Bose–Hubbard model on the zigzag chain at filling 1/2

Each site of the infinite zigzag chain (short bonds join i to i + 1, and long bonds i to i + 2) holds any number of bosons, n = b†b. A site has 2 short bonds and 2 long bonds.
H = −Σ_short K_ij − ¼ Σ_long K_ij + Σ u_i, with K_ij = b_i†b_j + h.c. and u = (3/2)n(n − 1).
Bound e, the lowest energy per site at mean density ⟨n⟩ = 1/2.

Bounds and percentage ranges are rounded outwards (lower ends down, upper ends up). Gaps and other percentages come from the printed numbers.

Anderson's bound writes H as a sum of overlapping cluster Hamiltonians h, each at least its lowest level. A chemical potential handles the density: replacing u by v = u + 1.3n shifts e by 0.65. Each h conserves N = Σ n, so small N can be diagonalized (levels at or near the minimum are rounded down, to certified floors). For the tail of large N, h is bounded by a sum of one-site floors, since ±K_ij ≤ n_i + n_j.
A short bond has h = −K₁₂ + 0.4(v₁ + v₂). On |1, 1⟩, |2, 0⟩ (symmetrized) it is [1.04, −2; −2, 2.24]. For N = 0…2 the lowest levels are 0, −0.4801, −0.448. For whole n the floor is 0.6n² − 1.08n ≥ 0.7n − 1.18 on each end, so h ≥ 0.7N − 2.36, which is at least −0.26 from N = 3 on.
A long bond has 1/4 times the h of a short bond.
So e ≥ −0.65 − 0.4801 − 0.1201 ≥ −1.251.

For the star of bonds around a site, let h be 0.55u + 0.83n at the centre, plus the mean of 0.35u + 0.68n − K over its 2 short neighbours, plus the mean of 0.1u + 0.13n − 0.25K over its 2 long neighbours. For N = 0…8 the lowest levels are 0, −0.204, −0.2679, −0.2685, −0.217, −0.106, 0.061, 0.284, 0.563. For whole n the floor is 0.825n² − 1.245n ≥ 0.3n − 0.72 on the centre, 0.2625n² − 0.4225n ≥ 0.3n − 0.46 on each of 2 tips and 0.075n² − 0.135n ≥ 0.3n − 0.63 on each of 2 tips, so h ≥ 0.3N − 2.9, which is at least −0.2 from N = 9 on. The stars add up to H with u replaced by u + 1.64n, so e ≥ −0.82 − 0.2685 ≥ −1.089.

Trial states bound e from above. The best Gutzwiller product of one-site states that was found has probabilities P(0), P(1), … ≈ 0.555, 0.393, 0.050, 0.002, <0.001, … with |⟨b⟩| = 0.68. From its unrounded amplitudes, on-site energy 0.1713 and hopping −1.1705 give e ≤ −0.999. Products of clusters of 2 sites, holding 1/2 of the short bonds, give −1.009. Matrix-product states of bond dimension 2, 4, 8 and 12 give −1.043, −1.048, −1.049 and −1.049.

In the table, a cluster's bonds first have equal weights within a class, each with its share of its ends. Then each u, n and bond gets its own weight. The chemical potential is optimized for every entry. Sectors up to the listed N (lower for a row's smaller clusters) are certified one by one, on symmetric states, which hold the lowest level by Perron–Frobenius. A double star is a bond and every bond that touches it. A star's rim is the bonds among its tips. 'With all neighbours' adds every adjacent site, and all bonds among them. An asterisk means that the tail's floor is reached, so a higher N could do better. Gaps from the reweighted bounds to −1.049 are relative to T = 1.18, the size of the hopping energy in the matrix-product state.
clusters | sites | N ≤ | states in the largest sector | e ≥ (equal) | e ≥ (reweighted) | gap | seconds
bonds | 2, 2 | 24 | 13 | −1.251 | −1.251 | 17% | 0.3
triangles | 3 | 5 | 12 | −1.123 | −1.123 | 6.3% | 0.08
two triangles on one bond | 4 | 6 | 44 | −1.116 | −1.114 | 5.5% | 0.07
stars | 5 | 8 | 175 | −1.091 | −1.089 | 3.4% | 0.2
stars with their rims | 5 | 8 | 255 | −1.086 | −1.083 | 2.9% | 0.3
6 consecutive sites | 6 | 11 | 2184 | −1.086 | −1.080 | 2.6% | 1
double stars | 6, 7 | 12 | 9324 | −1.079 | −1.069 | 1.7% | 5
triangles with all neighbours | 7 | 12 | 9324 | −1.074 | −1.069 | 1.7% | 2
bonds with all neighbours | 6, 7 | 12 | 9324 | −1.079 | −1.069 | 1.7% | 4
8 consecutive sites | 8 | 14 | 58200 | −1.075 | −1.067 | 1.5% | 21
9 consecutive sites | 9 | 13 | 101850 | −1.068 | −1.063* | 1.2% | 36

For the 9 consecutive sites, leaving the weights of n, of u or of the bonds unoptimized gives −1.065, −1.066 or −1.067. With all weights free, also making equivalent sites agree on every P(n) up to n = 4 gives −1.062. Thus −1.062 ≤ e ≤ −1.049, and the Gutzwiller bound is too high by 4.2% to 5.4% of T.

With the hopping scaled by s, using reweighted triangles with all neighbours:
s | e ≥ | Gutzwiller e ≤ | its largest |⟨b⟩|
1/4 | −0.225 | −0.190 | 0.60
1/2 | −0.490 | −0.436 | 0.65
3/4 | −0.774 | −0.710 | 0.67
5/4 | −1.368 | −1.294 | 0.69
3/2 | −1.671 | −1.594 | 0.69
2 | −2.283 | −2.202 | 0.70
As e is concave in s, the true hopping energy at s = 1 is at least (−2.283 + 1.049)/1 = −1.234 and at most (−1.049 + 0.49)/0.5 = −1.118.